Charge transfer with three strictly correlated electrons on 9 sites of a square lattice

A finite lattice model has three electrons, at most one per site. The sites are A (2,0), B (3,0), C (1,1), D (2,1), E (3,1), F (0,2), G (1,2), H (2,2), J (3,2):

      A B
    C D E
  F G H J

The softened Coulomb pair energy 200/√(r² + 1) is rounded to w = 141, 115, 89, 82, 67, 63, 60, 53 at squared distances r² = 1, 2, 4, 5, 8, 9, 10, 13. For 0 ≤ x ≤ 0.5 the mean occupations are ρ = A 0.3, B 0.2, C 0.4, D 0.5, E 0.4, F x, G 0.5 − x, H 0.4, J 0.3. A plan is a mixture of configurations (lists of occupied sites) with these means, and V(x) is the least mean repulsion of any plan.

The pair energies are
    B   C   D   E   F   G   H   J
A 141 115 141 115  67  82  89  82
B      82 115 141  53  67  82  89
C         141  89 115 141 115  82
D             141  82 115 141 115
E                  60  82 115 141
F                     141  89  63
G                         141  89
H                             141

Lower bounds. For a potential u on the sites, let c be the least of repulsion minus summed u over the 84 configurations. Averaging over a plan gives V(x) ≥ c + Σ u_i ρ_i(x), a line of slope u_F − u_G. Each u below is optimal at the stated x, and a configuration that attains c is in brackets.
1. At x = 0, u = (73, 37, 78, 135, 78, 0, 55, 93, 55) has c = 371 − 301 = 70 (ADH) and Σuρ = 240.4 − 55x, so V ≥ 310.4 − 55x.
2. At x = 0.5, u = (72.5, 34, 72.5, 126, 74, 0, 46.5, 89.5, 51) has c = 279 − 196 = 83 (ACJ) and Σuρ = 224.5 − 46.5x, so V ≥ 307.5 − 46.5x.
3. Lines 1 and 2 cross at x ≈ 0.34, where u = (78, 45, 78, 137, 85, 0, 52, 95, 62) has c = 279 − 218 = 61 (ACJ) and Σuρ = 248.7 − 52x, so V ≥ 309.7 − 52x.
4. Lines 1 and 3 cross at x ≈ 0.23, where u = (80, 47, 80, 139, 87, 0, 54, 95, 62) has c = 279 − 222 = 57 (ACJ) and Σuρ = 253.3 − 54x, so V ≥ 310.3 − 54x.

Upper bounds. At both ends, and wherever the highest line changes, a plan attains it:
x = 0: 0.3 CEH + 0.2 AGJ + 0.2 BDG + 0.1 ADH + 0.1 CDJ + 0.1 DEG costs 0.3·319 + 0.2·253 + 0.2·297 + 0.1·371 + 0.1·338 + 0.1·338 = 310.4.
Lines 1 and 4, x = 0.1: 0.3 CEH + 0.2 AGJ + 0.2 BDG + 0.1 ADH + 0.1 CDJ + 0.1 DEF costs 0.3·319 + 0.2·253 + 0.2·297 + 0.1·371 + 0.1·338 + 0.1·283 = 304.9.
Lines 4 and 3, x = 0.6/2 = 0.3: 0.3 DEF + 0.2 AGJ + 0.2 BCH + 0.1 ADH + 0.1 CDJ + 0.1 CEH costs 0.3·283 + 0.2·253 + 0.2·279 + 0.1·371 + 0.1·338 + 0.1·319 = 294.1.
Lines 3 and 2, x = 2.2/5.5 = 0.4: 0.3 DEF + 0.2 BCH + 0.1 ACJ + 0.1 ADH + 0.1 AGJ + 0.1 CEH + 0.1 DFJ costs 0.3·283 + 0.2·279 + 0.1·279 + 0.1·371 + 0.1·253 + 0.1·319 + 0.1·260 = 288.9.
x = 0.5: 0.3 DEF + 0.2 BCH + 0.15 ACJ + 0.15 DFJ + 0.05 ADH + 0.05 AEH + 0.05 AFH + 0.05 CEH costs 0.3·283 + 0.2·279 + 0.15·279 + 0.15·260 + 0.05·371 + 0.05·319 + 0.05·245 + 0.05·319 = 284.25.
Mixing neighbouring plans attains it in between, so V is exact throughout. Its greatest sag below its end-to-end chord is 0.61, and relative to that the largest gap was 53% with 2 lines and 22% with 3.

At a kink two potentials are optimal, so their difference stops a combination of counts n from fluctuating:
x | slope | in every optimal plan
0.1 | −55 → −54 | 8n(B) + 7n(E) + 5n(AJ) + 2n(D) − 2n(F) − 3n(G) = 7, and also n(ABCF) = 1
0.3 | −54 → −52 | n(FHJ) = 1
0.4 | −52 → −46.5 | 2n(F) + n(ACGH) = 2
For any bias b between −52 and −46.5, V(x) − bx is least at x = 0.4.